Density-matrix conditions for a six-site cluster with eight bonds in the extended Hubbard model

The six sites have one orbital each, and the eight bonds are 1–2–3–4–5–6, 1–5, 2–6 and 4–6. The Hamiltonian is H = −t Σ hᵢⱼ + U Σ nᵢ↑nᵢ↓ + V Σ (nᵢ − 1)(nⱼ − 1), where hᵢⱼ = Σσ (c†ᵢσ cⱼσ + h.c.) hops along a bond. Here t = 1, U = 4 and V = 1 on the bonds, so energies are in units of t.

We bound E₀, the lowest energy of this finite lattice model with four electrons and any spin, by minimizing ⟨H⟩ under conditions that every two-electron density matrix obeys. The dual solutions are verified in interval arithmetic.

Bounds are rounded outwards (lower ones down, upper ones up). Gaps, gains and their percentages come from the printed numbers, and those marked ≤ are rounded up.

The one-electron levels are −2.741, −0.710, −0.618, 0.231, 1.618 and 2.220, so four free electrons close a shell below a gap of 0.092. The best determinant found, with Sᶻ = 1, gives E₀ ≤ −5.032 and a numerical eigenvector of spin 1 over 225 determinants gives E₀ ≤ −5.411, a correlation energy of 0.379.

Averaged over spin rotations and the symmetry (1↔3, 4↔5), the one- and two-electron density matrices have 204 distinct entries, which fix ⟨H⟩ and are tied by ⟨Σnᵢ⟩ = 4 and ⟨c†c(Σnᵢ − 4)⟩ = 0. Condition D asks for ⟨A†A⟩ ≥ 0 for every combination A of products cc, which gives blocks of 21 singlet and 15 triplet pairs. Alone, it lets all 6 electron pairs take the ground state of two electrons with the one-body terms divided by 3, after the products of charges are expanded. That energy is at least −3.0694 for a singlet and −2.8159 for a triplet, so E₀ ≥ 8 + 6×(−3.0694) = −10.4164. This puts 3.21 electrons in one orbital.

Q does the same for c†c†, and G for c†c less a constant, with 36 charge and 36 spin operators. T1 and T2 ask for ⟨A†A + AA†⟩ ≥ 0 with A made of ccc or of c†cc, in which three-electron terms cancel; T2 has 216 spin-½ and 90 spin-3/2 operators. Symmetry splits the blocks further.

conditions | largest block | seconds | E₀ ≥ | gap/correlation energy
DQ | 13 | 0.07 | −6.782 | 362%
DG | 20 | 0.1 | −5.612 | 53%
DQG | 20 | 0.1 | −5.599 | 50%
DQG + T1 | 36 | 0.2 | −5.571 | 42%
DQG + T2 terms within a bond | 31 | 0.2 | −5.599 | 50%
DQG + T2 terms on any two sites | 52 | 0.2 | −5.596 | 49%
DQG + T1 + T2 | 112 | 1.0 | −5.488 | 20%

The optima found violate the missing conditions by these lowest eigenvalues, for A with a unit vector of coefficients over distinct products of spin orbitals.

optimum | Q (singlet, triplet) | G (charge, spin) | T1 (spin ½, 3/2) | T2 (spin ½, 3/2)
D | −0.90, −0.90 | −1.2, −3.2 | −0.96, −0.96 | −3.2, −3.2
DQ | imposed | −0.43, −0.18 | −0.27, −0.10 | −0.47, −0.32
DG | −0.049, ≥ 0 | imposed | −0.060, −0.011 | −0.10, −0.029
DQG | imposed | imposed | −0.015, −0.0098 | −0.035, −0.028
DQG + T1 | imposed | imposed | imposed | −0.022, −0.025

A most violated T2 operator at the DQG optimum has 3%, 52% and 45% of its weight on one, two and three sites. Of the 0.111 that T1 and T2 gain together, T1 alone brings 25% and T2 within bonds 0%. Taking one block out of DQG lowers its unrounded bound by 0.941 for G's charge block, 0.424 for D's singlets, 0.158 for G's spin block, 0.064 for D's triplets and 0.013 for Q's singlets, and by under 0.001 for Q's triplets. Some of the uncertified optimal moments compare with the symmetry-averaged trial state's as follows.

moment | DQ | DQG | all five | trial state
⟨n₁⟩ | 0.593 | 0.630 | 0.615 | 0.621
⟨n₂⟩ | 0.749 | 0.729 | 0.742 | 0.721
⟨n₄⟩ | 0.723 | 0.715 | 0.722 | 0.725
⟨n₆⟩ | 0.619 | 0.582 | 0.583 | 0.587
⟨n₁↑n₁↓⟩ | 0.003 | 0.009 | 0.012 | 0.015
⟨n₂↑n₂↓⟩ | 0.019 | 0.049 | 0.054 | 0.050
⟨n₄↑n₄↓⟩ | 0.027 | 0.053 | 0.060 | 0.066
⟨n₆↑n₆↓⟩ | 0.017 | 0.033 | 0.037 | 0.043
⟨h₁₂⟩ | 0.657 | 0.836 | 0.834 | 0.803
⟨h₁₅⟩ | 0.605 | 0.658 | 0.642 | 0.688
⟨h₂₆⟩ | 0.524 | 0.436 | 0.439 | 0.441
⟨h₄₅⟩ | 0.729 | 0.837 | 0.867 | 0.857
⟨h₄₆⟩ | 0.833 | 1.038 | 1.046 | 1.064
⟨S₁·S₂⟩ | −0.061 | −0.069 | −0.056 | −0.013
⟨S₁·S₅⟩ | −0.045 | −0.044 | −0.035 | −0.021
⟨S₂·S₆⟩ | −0.063 | −0.035 | −0.030 | −0.025
⟨S₄·S₅⟩ | −0.133 | −0.091 | −0.092 | −0.070
natural occupation 1 | 1.808 | 1.901 | 1.908 | 1.910
natural occupation 2 | 0.846 | 1.022 | 1.039 | 0.994
natural occupation 3 | 0.830 | 0.924 | 0.898 | 0.988
natural occupation 4 | 0.224 | 0.079 | 0.082 | 0.059

As the electron number N varies, the first three rungs give these lower bounds.

N | best determinant | trial spin | E₀ ≤ | DQ | DG | DQG | last gap/correlation energy
2 | −1.88236 | 0 | −2.15998 | −2.15999 | −2.15999 | −2.15999 | ≤0.01%
3 | −4.032 | 1/2 | −4.335 | −4.762 | −4.397 | −4.385 | 17%
4 | −5.032 | 1 | −5.411 | −6.782 | −5.612 | −5.599 | 50%
5 | −4.953 | 1/2 | −5.456 | −7.968 | −5.798 | −5.760 | 60%
6 | −3.735 | 0 | −4.331 | −8.004 | −4.668 | −4.599 | 45%